The equation of state of the attractive Hubbard model on the three-leg ladder

Spin-½ electrons move on an infinite one-dimensional lattice with sites A, B and C in each cell. Each cell's bonds, with the far end's cell offset in brackets, are of three types:
  α (legs): A–A(1), C–C(1)
  β (legs): B–B(1)
  γ (rungs): A–B, B–C
Coordination numbers are 3 for A and C, and 4 for B.

  H = −Σ_bonds t T_ij + Σ_sites U d_i,

with T_ij = Σ_σ (c†_iσ c_jσ + h.c.), n_i = n_i↑ + n_i↓ and d_i = n_i↑ n_i↓. Here t = 1 and U = −8. Let e(n) be the ground-state energy per site at n electrons per site. What do bounds on it prove about the chemical potential, the charge gap at n = 2/3 and phase separation?

Bounds are rounded outwards (lower ones down, upper ones up), the lines' intercepts down and trial values Φ up; a tiny safety margin can shift even round values. Percentages come from the printed numbers.

Lower bounds come from Anderson's argument. In a symmetry-averaged state equivalent terms have equal means, so one cell of H − μ Σ n_i has the same mean as any cluster operator h with the same total coefficient for each type of term. That mean is at least the lowest level of h over all particle numbers. The equivalent sites are A ~ C. The coefficients are optimized on the sites A0 B0 A1 B1, and then on A0 B0 A1 B1 C1 A2 B2, there with T_ij and S_i·S_j allowed on further pairs (S_i the spin at i), in 2 s a point. Sites are named by position, so B1 is site B of cell 1. Upper bounds are from matrix-product states of bond dimension up to 56. The gap between the two is given relative to the energy that the upper bound gains over uncorrelated sites, filled at random so as to minimize just the on-site terms.

At n = 2/3, with sites numbered from 1 as listed, the coefficients on four sites, at μ = −4.43, round to
  h = −2 T_13 − T_24 − 2(T_12 + T_34)/2 − 16(d_1 + d_3)/2 − 8(d_2 + d_4)/2 + 8.86(n_1 + n_3)/2 + 4.43(n_2 + n_4)/2.
With 0, 1, 2, … electrons the lowest levels are about 0.00, 0.65, −1.383, −0.01, −1.378, 0.48, −0.38, 2.68, 2.58. The proved minimum gives e ≥ [−1.3832 − 4.43 × 2]/3 ≥ −3.415.

The table's other lower bounds, including all those on 7 sites, come from separate certificates that are not shown. Unless stated otherwise, what follows uses the better lower bound in each row. Each certificate holds at every density, as a line of slope μ below e(n).
n | lower bound, 4 sites | lower bound, 7 sites | upper bound | uncorrelated sites | gap | the better bound's line
1/6 | −0.897 | −0.841 | −0.811 | −0.667 | 21% | −0.001 − 5.04n
1/3 | −1.793 | −1.654 | −1.590 | −1.333 | 25% | −0.106 − 4.644n
1/2 | −2.662 | −2.419 | −2.339 | −2.000 | 24% | −0.153 − 4.532n
2/3 | −3.415 | −3.159 | −3.064 | −2.667 | 24% | −0.248 − 4.367n
5/6 | −4.152 | −3.879 | −3.762 | −3.333 | 27% | −0.318 − 4.274n
1 | −4.889 | −4.572 | −4.452 | −4.000 | 27% | −0.572 − 4n
7/6 | −5.486 | −5.213 | −5.095 | −4.667 | 28% | −0.866 − 3.726n
Exactly, e(0) = 0 and e(2) = −8.

Since e is convex, its slopes on either side of n lie between those of any chords to a lower and a higher density. The best chords give:
  n = 1/6: μ ≥ (−0.841 − 0)/(1/6) ≥ −5.05 and μ ≤ (−1.590 + 0.841)/(1/6) ≤ −4.49
  n = 1/3: μ ≥ (−1.654 − 0)/(1/3) ≥ −4.97 and μ ≤ (−3.064 + 1.654)/(1/3) ≤ −4.23
  n = 1/2: μ ≥ (−2.419 + 0.811)/(1/3) ≥ −4.83 and μ ≤ (−4.452 + 2.419)/0.5 ≤ −4.06
  n = 2/3: μ ≥ (−3.159 + 0.811)/0.5 ≥ −4.70 and μ ≤ (−4.452 + 3.159)/(1/3) ≤ −3.87
  n = 5/6: μ ≥ (−3.879 + 1.590)/0.5 ≥ −4.58 and μ ≤ (−5.095 + 3.879)/(1/3) ≤ −3.64
  n = 1: μ ≥ (−4.572 + 2.339)/0.5 ≥ −4.47 and μ ≤ (−8 + 4.572) ≤ −3.42
  n = 7/6: μ ≥ (−5.213 + 3.064)/0.5 ≥ −4.30 and μ ≤ (−8 + 5.213)/(5/6) ≤ −3.34
The charge gap at n = 2/3, the jump of the slope, is at most −3.87 + 4.70 = 0.83. Chords cannot show that it is positive.

If two densities coexist, e is linear between them. That rules out these pairs, and any that enclose them:
  0 and 1/2: mixed with weights 2/3 and 1/3, they have energy at least −0.807, but e(1/6) ≤ −0.811;
  1/6 and 1: mixed with weights 3/5 and 2/5, they have energy at least −2.334, but e(1/2) ≤ −2.339;
  5/6 and 2: mixed with weights 5/7 and 2/7, they have energy at least −5.057, but e(7/6) ≤ −5.095.

At a given μ the density minimizes e − μn. A line a + sn and a trial value Φ of e − μn then require a + (s − μ)n ≤ Φ.
  At μ = −4.8 the state with n = 1/6 reaches −0.011, so n ≥ (−0.011 + 0.001)/(−5.04 + 4.8) ≥ 0.04 and n ≤ (−0.011 + 0.153)/(−4.532 + 4.8) ≤ 0.53.
  At μ = −4.5 the state with n = 1/3 reaches −0.090, so n ≥ (−0.090 + 0.001)/(−5.04 + 4.5) ≥ 0.16 and n ≤ (−0.090 + 0.572)/(−4 + 4.5) ≤ 0.97.
  At μ = −4.3 the state with n = 2/3 reaches −0.197, so n ≥ (−0.197 + 0.001)/(−5.04 + 4.3) ≥ 0.26 and n ≤ (−0.197 + 0.866)/(−3.726 + 4.3) ≤ 1.17.
  At μ = −4 the state with n = 1 reaches −0.452, so n ≥ (−0.452 + 0.153)/(−4.532 + 4) ≥ 0.56 and n ≤ (−0.452 + 0.866)/(−3.726 + 4) ≤ 1.52.